Li₃⁷⁺ as a symmetric line: a lower bound from the local energy of a Jastrow function, built term by term from a shortlist

Two electrons move around these fixed nuclei, with positions (x, y, z) in bohr:
  1: charge 3 at (0, 0, 0)
  2: charge 3 at (0, 0, 0.4)
  3: charge 3 at (0, 0, −0.4)
E is the ground-state energy. In atomic units, without the constant repulsion between the nuclei, H = −∇²/2 + V, where ∇ acts on the coordinates of both electrons, u is the distance between them, and V is 1/u plus the sum over electrons and nuclei of −(charge)/(distance). Write Δ for ∇².
A variational calculation with many Gaussians gives −34.244, a little above E (computed). The task is to prove a lower bound without a basis set.

Terms that are alike share a coefficient, and are written as sums:
  Σ is over all the nuclei
  Σ_A is over nucleus 1
  Σ_B is over nuclei 2 and 3
  Σ_K is over the pairs (1, 2) and (1, 3), 0.40 apart
  Σ_L is over the pair (2, 3), 0.80 apart
  Σ_T is over the triple (1, 2, 3)
Inside a sum, a, b and d are an electron's distances from the first, second and third nucleus. So |∇a| = 1 and Δa = 2/a, and c = ∇a·∇b is the cosine of the angle between the directions to the two nuclei. Also r² = x² + y² + z². A term for one electron stands for its sum over both.
Terms for both electrons depend on u and, inside a sum, on the electrons' distances a₁ and a₂ from the nucleus, on Hylleraas's coordinates s = a₁ + a₂ and t = a₁ − a₂, and on the scalar product h of their positions measured from it. In those terms p = a₁a₂, and c is instead h/p, the cosine of the angle between the electrons. Then
  |∇s|² = 2, |∇t|² = 2, |∇u|² = 2, |∇h|² = (s² + t²)/2, ∇s·∇t = 0, ∇s·∇u = s(1 − c)/u, ∇s·∇h = sc, ∇t·∇u = t(1 + c)/u, ∇t·∇h = −tc, ∇u·∇h = −u, Δs = 2s/p, Δt = −2t/p, Δu = 4/u, Δh = 0.

The local energy of φ = exp(−S) is
  W = Hφ/φ = V + ΔS/2 − |∇S|²/2.
For any state ψ, integration by parts gives ⟨ψ|H − W|ψ⟩ = ∫|∇ψ − ψ∇φ/φ|²/2 ≥ 0, so E ≥ inf W (Barta's inequality). Here S must be finite inside the region. It may have cusps, but no kink across a surface, which would add a delta function to W. W is concave in the coefficients of S, so optimizing them is a convex problem with one constraint for each configuration, and only a few constraints are active. Adding a multiple of f to S changes W at the rate Δf/2 − ∇S·∇f. It can raise the best bound by at most its coefficient times the sum of these rates, weighted by the active constraints' Lagrange multipliers. Limits are for ε → 0⁺. Where W diverges, the constraint is that its leading coefficient is not negative, and the rates are those of that coefficient. The rates use the printed coefficients. Multipliers and optimized values are only computed. The multipliers add up to 1, apart from those where W diverges, and negligible ones are left out. “Proved” means that W ≥ the bound was verified for all configurations by interval arithmetic on boxes, with 1/r as a coordinate far away, and with each pole bounded through its coefficient. In six dimensions that is costly, so only the last S is proved. To keep it affordable, the optimization holds the coefficient of each pole at a nucleus above 0.036, and that of 1/u above 0.15. The proved bound is rounded down, and the gaps and the final percentage come from the printed energies.

Start with S = α Σ_A(a) + β Σ_B(a), a product of orbitals on all the nuclei. W's poles at the nuclei must not be negative, so α ≥ 3 and β ≥ 3. But far away all the ∇a are parallel, so |∇S|² tends to at least 162, and the best bound is only −81. S needs each cusp only near its own nucleus.

The first new term comes from a scan of logarithms and reciprocals of sums over the nuclei, with constants sized from the charges and the variational calculation. Every candidate in turn is added, with all the coefficients roughly optimized, and one is picked by how much of the gap to the computed E it closes, with a penalty for its length. The other candidates shown are sampled afterwards, favouring those that gain, but leaving out any that beat it or nearly tie.

Round 1. About 40 candidates are tried for a term γf, including these:
  f = ln(Σ(1/(1 + a)²)), for which, with m for the sum, ∇m = Σ((−2/(1 + a)³)∇a), Δm = Σ(6/(1 + a)⁴ − 4/(a(1 + a)³)) and Δf = Δm/m − |∇m|²/m².
  f = ln(Σ(exp(−2.5a))), for which, with m for the sum, ∇m = Σ((−2.5 exp(−2.5a))∇a), Δm = Σ((6.25 − 5/a) exp(−2.5a)) and Δf = Δm/m − |∇m|²/m².
  f = ln(1.5 Σ_A(exp(−3a)) + Σ_B(exp(−3a))).
  f = ln(Σ(1/(1 + a))), for which, with m for the sum, ∇m = Σ((−1/(1 + a)²)∇a), Δm = Σ(2/(1 + a)³ − 2/(a(1 + a)²)) and Δf = Δm/m − |∇m|²/m².
  f = ln(Σ(exp(−1.5a))), for which, with m for the sum, ∇m = Σ((−1.5 exp(−1.5a))∇a), Δm = Σ((2.25 − 3/a) exp(−1.5a)) and Δf = Δm/m − |∇m|²/m².
With all the coefficients optimized again:
  f | best γ | bound
  ln(Σ(1/(1 + a)²)) | −3.5 | −38.9
  ln(Σ(exp(−2.5a))) | −1.7 | −36.2
  ln(1.5 Σ_A(exp(−3a)) + Σ_B(exp(−3a))) | −1.3 | −35.6
  ln(Σ(1/(1 + a))) | −10 | −39.8
  ln(Σ(exp(−1.5a))) | −4.6 | −36.4
Keep ln(1.5 Σ_A(exp(−3a)) + Σ_B(exp(−3a))), so that S = α Σ_A(a) + β Σ_B(a) + γ ln(1.5 Σ_A(exp(−3a)) + Σ_B(exp(−3a))).
Refined further, the optimum has γ ≈ −1.34, β ≈ 0.53 and α ≈ 0.166, and before rounding gives inf W ≈ −35.66 (computed), which leaves a gap of 1.4 to the computed E.
At the optimum, the active constraints are:
  (1) electron 1 at (0.25, 0, −0.18), 0.31 from nucleus 1; electron 2 at (−0.25, 0, 0.18), 0.31 from nucleus 1; u ≈ 0.62: multiplier 0.67
  (2) electron 1 at (−0.07, 0, 0.54), 0.16 from nucleus 2; electron 2 at (0.16, 0, −0.1), 0.19 from nucleus 1; u ≈ 0.68: multiplier 0.33
  (3) electron 1 at (ε, 0, 0), on nucleus 1; electron 2 at (−0.4, 0, 2.9), 2.5 from nucleus 2; u ≈ 2.9: εW → α − 2.14γ − 3 (to three digits), multiplier 0.89

Later terms often gain nothing until others are there, so a larger search, which is not shown, first makes a shortlist. From about 220 simple terms, sized in the same way, it adds many to S, picking each to reduce the mean square of W's shortfall below a goal near the computed E. It then drops the least useful of them until eight are left, and repeats the adding and dropping twice more.
The later rounds go back to the S of round 1, and only decide in what order to add these terms, and when to stop. Each optimizes roughly with every unused one, then fully with the three that look best, and keeps the best of those. Their pairs are tried too, and the best pair is kept instead if it does clearly better and none of the three gains much alone. Only then are the pairs shown, without near-ties. A few other terms are drawn at random for comparison. They are never kept, and are left out if they nearly tie with the best of the three, or beat it.

Round 2. The shortlist has eight candidates for a term δf, and these look best:
  f = u, Δf = 4/u.
  f = Σ_B(u²/(0.5 + s)), Δf = Σ_B(12/(0.5 + s) − 4s(1 − c)/(0.5 + s)² − 2su²/(p(0.5 + s)²) + 4u²/(0.5 + s)³).
  f = ln(Σ(a)), for which, with m for the sum, ∇m = Σ((1)∇a), Δm = Σ(2/a) and Δf = Δm/m − |∇m|²/m².
Others, for comparison:
  f = Σ_B(a²/(1 + a)), Δf = Σ_B(6/(1 + a) − 6a/(1 + a)² + 2a²/(1 + a)³).
  f = Σ_K(ln(0.1 + ab)), Δf = Σ_K(2a/(b(0.1 + ab)) + 2b/(a(0.1 + ab)) + 2c/(0.1 + ab) − a²/(0.1 + ab)² − b²/(0.1 + ab)² − 2abc/(0.1 + ab)²).
With all the coefficients optimized again:
  f | rates at (1), (2), (3) | weighted sum | best δ | bound
  u | −4.1, −4.3, 0 | −4.2 | −0.10 | −35.30
  Σ_B(u²/(0.5 + s)) | −4.9, −7.0, 0 | −5.6 | −0.059 | −35.44
  ln(Σ(a)) | −3.3, −2.6, 1.3 | −1.9 | −0.11 | −35.54
  Σ_B(a²/(1 + a)) | 1.0, −0.12, 0 | 0.63 | 0.38 | −35.41
  Σ_K(ln(0.1 + ab)) | −9.7, −3.9, 8.0 | −0.67 | no gain (meaning under about 1% of what is left to gain)
Keep u, so that S = α Σ_A(a) + β Σ_B(a) + γ ln(1.5 Σ_A(exp(−3a)) + Σ_B(exp(−3a))) + δu.
Refined further, the optimum has δ ≈ −0.104, γ ≈ −1.36, β ≈ 0.546 and α ≈ 0.134, and before rounding gives inf W ≈ −35.31 (computed), which leaves a gap of 1.1.
At the optimum, the active constraints are:
  (1) electron 1 at (0.14, 0, −0.03), 0.14 from nucleus 1; electron 2 at (0.2, 0, 0.51), 0.23 from nucleus 2; u ≈ 0.54: multiplier 0.53
  (2) electron 1 at (0.22, 0, 0.29), 0.25 from nucleus 2; electron 2 at (0.22, 0, −0.29), 0.25 from nucleus 3; u ≈ 0.58: multiplier 0.43
  (3) electron 1 at (0.23, 0, −0.17), 0.29 from nucleus 1; electron 2 at (−0.23, 0, 0.17), 0.29 from nucleus 1; u ≈ 0.57: multiplier 0.04

Round 3. The shortlist has seven candidates for a term ηf, and these look best:
  f = ln(Σ(a)).
  f = Σ_B(u²/(0.5 + s)).
  f = Σ_B(t²/(1 + u)²), Δf = Σ_B(4/(1 + u)² − 4t²/(p(1 + u)²) − 8t²(2 + c)/(u(1 + u)³) + 12t²/(1 + u)⁴).
Others, for comparison:
  f = ln(Σ(1/(0.5 + a)⁴)), for which, with m for the sum, ∇m = Σ((−4/(0.5 + a)⁵)∇a), Δm = Σ(20/(0.5 + a)⁶ − 8/(a(0.5 + a)⁵)) and Δf = Δm/m − |∇m|²/m².
  f = Σ_A(u²/(0.3 + s)²), Δf = Σ_A(12/(0.3 + s)² − 8s(1 − c)/(0.3 + s)³ − 4su²/(p(0.3 + s)³) + 12u²/(0.3 + s)⁴).
With all the coefficients optimized again:
  f | rates at (1), (2), (3) | weighted sum | best η | bound
  ln(Σ(a)) | −0.37, −2.9, −1.7 | −1.5 | −0.14 | −35.16
  Σ_B(u²/(0.5 + s)) | 1.8, 3.5, −3.5 | 2.3 | 0.11 | −35.10
  Σ_B(t²/(1 + u)²) | −1.1, −1.4, 0.74 | −1.2 | −0.13 | −35.22
  ln(Σ(1/(0.5 + a)⁴)) | 0.83, 9.2, 12 | 4.9 | 0.059 | −35.28
  Σ_A(u²/(0.3 + s)²) | 0.82, 1.7, −6.1 | 0.92 | no gain
Keep Σ_B(u²/(0.5 + s)), so that S = α Σ_A(a) + β Σ_B(a) + γ ln(1.5 Σ_A(exp(−3a)) + Σ_B(exp(−3a))) + δu + η Σ_B(u²/(0.5 + s)).
Refined further, the optimum has η ≈ 0.112, δ ≈ −0.31, γ ≈ −1.37, β ≈ 0.539 and α ≈ 0.141, and before rounding gives inf W ≈ −35.1 (computed), which leaves a gap of 0.86.
At the optimum, the active constraints are:
  (1) electron 1 at (0.13, 0, 0.01), 0.13 from nucleus 1; electron 2 at (0.29, 0, 0.37), 0.29 from nucleus 2; u ≈ 0.39: multiplier 0.48
  (2) electron 1 at (−0.24, 0, 0.29), 0.26 from nucleus 2; electron 2 at (0.24, 0, −0.29), 0.26 from nucleus 3; u ≈ 0.75: multiplier 0.3
  (3) electron 1 at (0.22, 0, 0.25), 0.27 from nucleus 2; electron 2 at (0.22, 0, −0.25), 0.27 from nucleus 3; u ≈ 0.50: multiplier 0.14
  (4) electron 1 at (0, 0, 0.55), 0.15 from nucleus 2; electron 2 at (0, 0, −0.55), 0.15 from nucleus 3; u ≈ 1.1: multiplier 0.08

Round 4. The shortlist has six candidates for a term ζf, and these look best:
  f = ln(Σ(1/(0.3 + a²))), for which, with m for the sum, ∇m = Σ((−2a/(0.3 + a²)²)∇a), Δm = Σ(8a²/(0.3 + a²)³ − 6/(0.3 + a²)²) and Δf = Δm/m − |∇m|²/m².
  f = Σ(t²/(0.5 + u)²), Δf = Σ(4/(0.5 + u)² − 4t²/(p(0.5 + u)²) − 8t²(2 + c)/(u(0.5 + u)³) + 12t²/(0.5 + u)⁴).
  f = ln(Σ(a)).
Others, for comparison:
  f = Σ(t²u/(0.5 + s)²), Δf = Σ(4t²(2 + c)/(u(0.5 + s)²) + 4u/(0.5 + s)² − 4t²u/(p(0.5 + s)²) + 4st²(c − 1)/(u(0.5 + s)³) − 4st²u/(p(0.5 + s)³) + 12t²u/(0.5 + s)⁴).
  f = z²/(0.2 + r²)², Δf = 2/(0.2 + r²)² − 28z²/(0.2 + r²)³ + 24r²z²/(0.2 + r²)⁴.
  f = Σ_K(ln(0.02 + ab)), Δf = Σ_K(2a/(b(0.02 + ab)) + 2b/(a(0.02 + ab)) + 2c/(0.02 + ab) − a²/(0.02 + ab)² − b²/(0.02 + ab)² − 2abc/(0.02 + ab)²).
With all the coefficients optimized again:
  f | rates at (1), (2), (3), (4) | weighted sum | best ζ | bound
  ln(Σ(1/(0.3 + a²))) | −1.8, −0.42, −1.9, 1.5 | −1.1 | −0.081 | −35.03
  Σ(t²/(0.5 + u)²) | −7.2, 2.7, −2.0, 1.9 | −2.8 | −0.039 | −35.04
  ln(Σ(a)) | 1.5, −4.1, −2.0, −11 | −1.7 | −0.11 | −34.99
  Σ(t²u/(0.5 + s)²) | 1.9, 0.72, 2.3, −7.5 | 0.85 | no gain
  z²/(0.2 + r²)² | 18, −14, −14, −15 | 1.3 | no gain
  Σ_K(ln(0.02 + ab)) | −1.1, −25, −19, −46 | −14 | −0.0013 | −35.09
Keep ln(Σ(a)), so that S = α Σ_A(a) + β Σ_B(a) + γ ln(1.5 Σ_A(exp(−3a)) + Σ_B(exp(−3a))) + δu + η Σ_B(u²/(0.5 + s)) + ζ ln(Σ(a)).
Refined further, the optimum has ζ ≈ −0.106, η ≈ 0.123, δ ≈ −0.342, γ ≈ −1.38, β ≈ 0.557 and α ≈ 0.275, and before rounding gives inf W ≈ −34.99 (computed), which leaves a gap of 0.75.
At the optimum, the active constraints are:
  (1) electron 1 at (−0.05, 0, 0.61), 0.22 from nucleus 2; electron 2 at (0.13, 0, −0.2), 0.24 from nuclei 1 and 3; u ≈ 0.83: multiplier 0.43
  (2) electron 1 at (0.13, 0, 0.03), 0.13 from nucleus 1; electron 2 at (0.47, 0, 0.26), 0.49 from nucleus 2; u ≈ 0.41: multiplier 0.29
  (3) electron 1 at (0.17, 0, 0.23), 0.24 from nucleus 2; electron 2 at (0.17, 0, −0.23), 0.24 from nucleus 3; u ≈ 0.46: multiplier 0.19
  (4) electron 1 at (0.14, 0, 0), 0.14 from nucleus 1; electron 2 at (0.56, 0, 0.01), 0.56 from nucleus 1; u ≈ 0.42: multiplier 0.09
  (5) electron 1 at (ε, 0, 0.4), on nucleus 2; electron 2 at (0.9/ε, 0, 0.4/ε), far away: εW → β − 1.94γ − η + 0.833ζ − 3 (to three digits), multiplier 0.096

Round 5. The shortlist has five candidates for a term κf, and these look best:
  f = Σ_B(t²/(1 + u)²).
  f = Σ(t²/(0.5 + u)²).
  f = Σ_B(t²/((1 + s)²(1 + u))), Δf = Σ_B(4/((1 + s)²(1 + u)) − 4t²/(p(1 + s)²(1 + u)) − 4t²(2 + c)/(u(1 + s)²(1 + u)²) + 4t²/((1 + s)²(1 + u)³) − 4st²/(p(1 + s)³(1 + u)) + 4st²(1 − c)/(u(1 + s)³(1 + u)²) + 12t²/((1 + s)⁴(1 + u))).
Others, for comparison:
  f = Σ_T(abd/(a + b + d)²).
  f = Σ_A(t²/(0.5 + s)²), Δf = Σ_A(4/(0.5 + s)² − 4t²/(p(0.5 + s)²) − 4st²/(p(0.5 + s)³) + 12t²/(0.5 + s)⁴).
With all the coefficients optimized again:
  f | rates at (1), (2), (3), (4), (5) | weighted sum | best κ | bound
  Σ_B(t²/(1 + u)²) | −1.7, −0.51, −2.3, −0.82, 0 | −1.4 | −0.18 | −34.87
  Σ(t²/(0.5 + u)²) | −2.8, −10, −4.5, −11, 0 | −5.9 | −0.061 | −34.72
  Σ_B(t²/((1 + s)²(1 + u))) | −0.41, 0.13, −0.65, −0.046, 0 | −0.27 | −0.20 | −34.97
  Σ_T(abd/(a + b + d)²) | −0.22, −0.17, −0.068, −0.25, 0.22 | −0.16 | −0.32 | −34.96
  Σ_A(t²/(0.5 + s)²) | −0.65, −2.0, 1.7, −1.8, 0 | −0.70 | −0.054 | −34.97
Keep Σ(t²/(0.5 + u)²), so that S = α Σ_A(a) + β Σ_B(a) + γ ln(1.5 Σ_A(exp(−3a)) + Σ_B(exp(−3a))) + δu + η Σ_B(u²/(0.5 + s)) + ζ ln(Σ(a)) + κ Σ(t²/(0.5 + u)²).
Refined further, the optimum has κ ≈ −0.0608, ζ ≈ −0.186, η ≈ 0.0768, δ ≈ −0.307, γ ≈ −1.35, β ≈ 0.637 and α ≈ 0.373, and before rounding gives inf W ≈ −34.72 (computed), which leaves a gap of 0.48.
At the optimum, the active constraints with the largest multipliers, apart from those where W diverges, are:
  (1) electron 1 at (0.236, 0.001, 0.247), 0.28 from nucleus 2; electron 2 at (0.236, 0, −0.247), 0.28 from nucleus 3; u ≈ 0.49: multiplier 0.66
  (2) electron 1 at (0, 0, 0.61), 0.21 from nucleus 2; electron 2 at (0, 0, −0.61), 0.21 from nucleus 3; u ≈ 1.2: multiplier 0.1
  (3) electron 1 at (0.001, 0, 0.103), 0.10 from nucleus 1; electron 2 at (0.23/ε, 0, 0.97/ε), far away: multiplier 0.1
  (4) electron 1 at (0, 0.18, 0.19), 0.26 from nucleus 1; electron 2 at (0.18, 0, −0.19), 0.26 from nucleus 1; u ≈ 0.46: multiplier 0.08

Round 6. The shortlist has four candidates for a term νf, and these look best:
  f = ln(Σ(1/(0.3 + a²))).
  f = Σ_L(1/(0.02 + ab)), Δf = Σ_L(−2a/(b(0.02 + ab)²) − 2b/(a(0.02 + ab)²) − 2c/(0.02 + ab)² + 2a²/(0.02 + ab)³ + 2b²/(0.02 + ab)³ + 4abc/(0.02 + ab)³).
  f = Σ_B(t²/(1 + u)²).
Others, for comparison:
  f = Σ(ln(0.3 + s + u)), Δf = Σ(4/(u(0.3 + s + u)) + 2s/(p(0.3 + s + u)) − 4/(0.3 + s + u)² − 2s(1 − c)/(u(0.3 + s + u)²)).
  f = Σ_K(ln(0.2 + (a − b)²)), Δf = Σ_K(4(a − b)/(a(0.2 + (a − b)²)) − 4(a − b)/(b(0.2 + (a − b)²)) + 4(1 − c)/(0.2 + (a − b)²) + 8(a − b)²(c − 1)/(0.2 + (a − b)²)²).
  f = Σ_B(u/(0.5 + s)²), Δf = Σ_B(4/(u(0.5 + s)²) − 4s(1 − c)/(u(0.5 + s)³) − 4su/(p(0.5 + s)³) + 12u/(0.5 + s)⁴).
  f = Σ_L((a − b)⁴), Δf = Σ_L(8(a − b)³/a − 8(a − b)³/b + 24(1 − c)(a − b)²).
With all the coefficients optimized again:
  f | best ν | bound
  ln(Σ(1/(0.3 + a²))) | −0.032 | −34.698
  Σ_L(1/(0.02 + ab)) | −0.000013 | −34.711
  Σ_B(t²/(1 + u)²) | −0.024 | −34.711
  Σ(ln(0.3 + s + u)) | no gain
  Σ_K(ln(0.2 + (a − b)²)) | 0.0055 | −34.710
  Σ_B(u/(0.5 + s)²) | 0.022 | −34.703
  Σ_L((a − b)⁴) | no gain
Some pairs, as νf + τg:
  f | g | best ν, τ | bound
  ln(Σ(1/(0.3 + a²))) | Σ_L(1/(0.02 + ab)) | −0.079, −0.00014 | −34.61
  Σ_L(1/(0.02 + ab)) | Σ_B(t²/(1 + u)²) | −0.000015, −0.039 | −34.70
  ln(Σ(1/(0.3 + a²))) | Σ_B(t²/(1 + u)²) | −0.029, −0.027 | −34.69
Keep ln(Σ(1/(0.3 + a²))) and Σ_L(1/(0.02 + ab)), so that S = α Σ_A(a) + β Σ_B(a) + γ ln(1.5 Σ_A(exp(−3a)) + Σ_B(exp(−3a))) + δu + η Σ_B(u²/(0.5 + s)) + ζ ln(Σ(a)) + κ Σ(t²/(0.5 + u)²) + ν ln(Σ(1/(0.3 + a²))) + τ Σ_L(1/(0.02 + ab)).
Refined further, the optimum has τ ≈ −0.000144, ν ≈ −0.08, κ ≈ −0.0558, ζ ≈ −0.201, η ≈ 0.102, δ ≈ −0.344, γ ≈ −1.35, β ≈ 0.571 and α ≈ 0.394, and before rounding gives inf W ≈ −34.61 (computed), which leaves a gap of 0.37.
At the optimum, the active constraints are:
  (1) electron 1 at (0.37, 0, 0.21), 0.42 from nucleus 2; electron 2 at (0.37, 0, −0.21), 0.42 from nucleus 3; u ≈ 0.42: multiplier 0.47
  (2) electron 1 at (−0.13, 0, 0.23), 0.21 from nucleus 2; electron 2 at (0.13, 0, −0.23), 0.21 from nucleus 3; u ≈ 0.53: multiplier 0.36
  (3) electron 1 at (0, 0, −0.56), 0.16 from nucleus 3; electron 2 at (0, 0, 0.56), 0.16 from nucleus 2; u ≈ 1.1: multiplier 0.09
  (4) electron 1 at (0.09, 0, −0.2), 0.22 from nuclei 1 and 3; electron 2 at (−0.13, 0, 0.8), 0.42 from nucleus 2; u ≈ 1.0: multiplier 0.07
  (5) electron 1 at (−0.017, 0, 0.374), 0.031 from nucleus 2; electron 2 at (0.99/ε, 0, 0.11/ε), far away: multiplier 0.01
  (6) electron 1 at (ε, 0, 0), on nucleus 1; electron 2 at (−0.7/ε, 0, 0.7/ε), far away: εW → α − 2.14γ + 1.25ζ − 3 (to three digits), multiplier 1.2

Round 7. The shortlist has two candidates for a term ξf:
  f = Σ_B(t²/((1 + s)²(1 + u))).
  f = Σ_B(t²/(1 + u)²).
Another, for comparison:
  f = Σ(h/(0.3 + s)), Δf = Σ(−2hs/(p(0.3 + s)²) − 2sc/(0.3 + s)² + 4h/(0.3 + s)³).
With all the coefficients optimized again:
  f | rates at (1), (2), (3), (4), (5), (6) | weighted sum | best ξ | bound
  Σ_B(t²/((1 + s)²(1 + u))) | 0.42, −0.89, −0.026, −0.82, 0, 0 | −0.18 | −0.094 | −34.60
  Σ_B(t²/(1 + u)²) | 0.43, −2.0, −0.12, −2.5, 0, 0 | −0.70 | −0.066 | −34.59
  Σ(h/(0.3 + s)) | −6.2, 3.0, 12, 5.1, 5.1, 0 | −0.35 | −0.056 | −34.61
One pair, as ξf + θg:
  f | g | best ξ, θ | bound
  Σ_B(t²/(1 + u)²) | Σ_B(t²/((1 + s)²(1 + u))) | −0.20, 0.30 | −34.57
Keep Σ_B(t²/(1 + u)²) and Σ_B(t²/((1 + s)²(1 + u))), so that S = α Σ_A(a) + β Σ_B(a) + γ ln(1.5 Σ_A(exp(−3a)) + Σ_B(exp(−3a))) + δu + η Σ_B(u²/(0.5 + s)) + ζ ln(Σ(a)) + κ Σ(t²/(0.5 + u)²) + ν ln(Σ(1/(0.3 + a²))) + τ Σ_L(1/(0.02 + ab)) + ξ Σ_B(t²/(1 + u)²) + θ Σ_B(t²/((1 + s)²(1 + u))).
Refined further, the optimum has θ ≈ 0.298, ξ ≈ −0.201, τ ≈ −0.0000772, ν ≈ −0.0705, κ ≈ −0.041, ζ ≈ −0.212, η ≈ 0.0733, δ ≈ −0.294, γ ≈ −1.34, β ≈ 0.587 and α ≈ 0.431, and before rounding gives inf W ≈ −34.57 (computed), which leaves a gap of 0.33.

With the coefficients rounded one at a time, optimizing the rest again, and with room left for the interval arithmetic,
  S = 0.43 Σ_A(a) + 0.587 Σ_B(a) − 1.34 ln(1.5 Σ_A(exp(−3a)) + Σ_B(exp(−3a))) − 0.29u + 0.07 Σ_B(u²/(0.5 + s)) − 0.21 ln(Σ(a)) − 0.04 Σ(t²/(0.5 + u)²) − 0.07 ln(Σ(1/(0.3 + a²))) − 0.00007 Σ_L(1/(0.02 + ab)) − 0.2 Σ_B(t²/(1 + u)²) + 0.3 Σ_B(t²/((1 + s)²(1 + u)))
is proved to give E ≥ −34.61. Without the electrons' repulsion the energy would be −36.69 (computed), so the bound recovers about 85% of what the repulsion adds.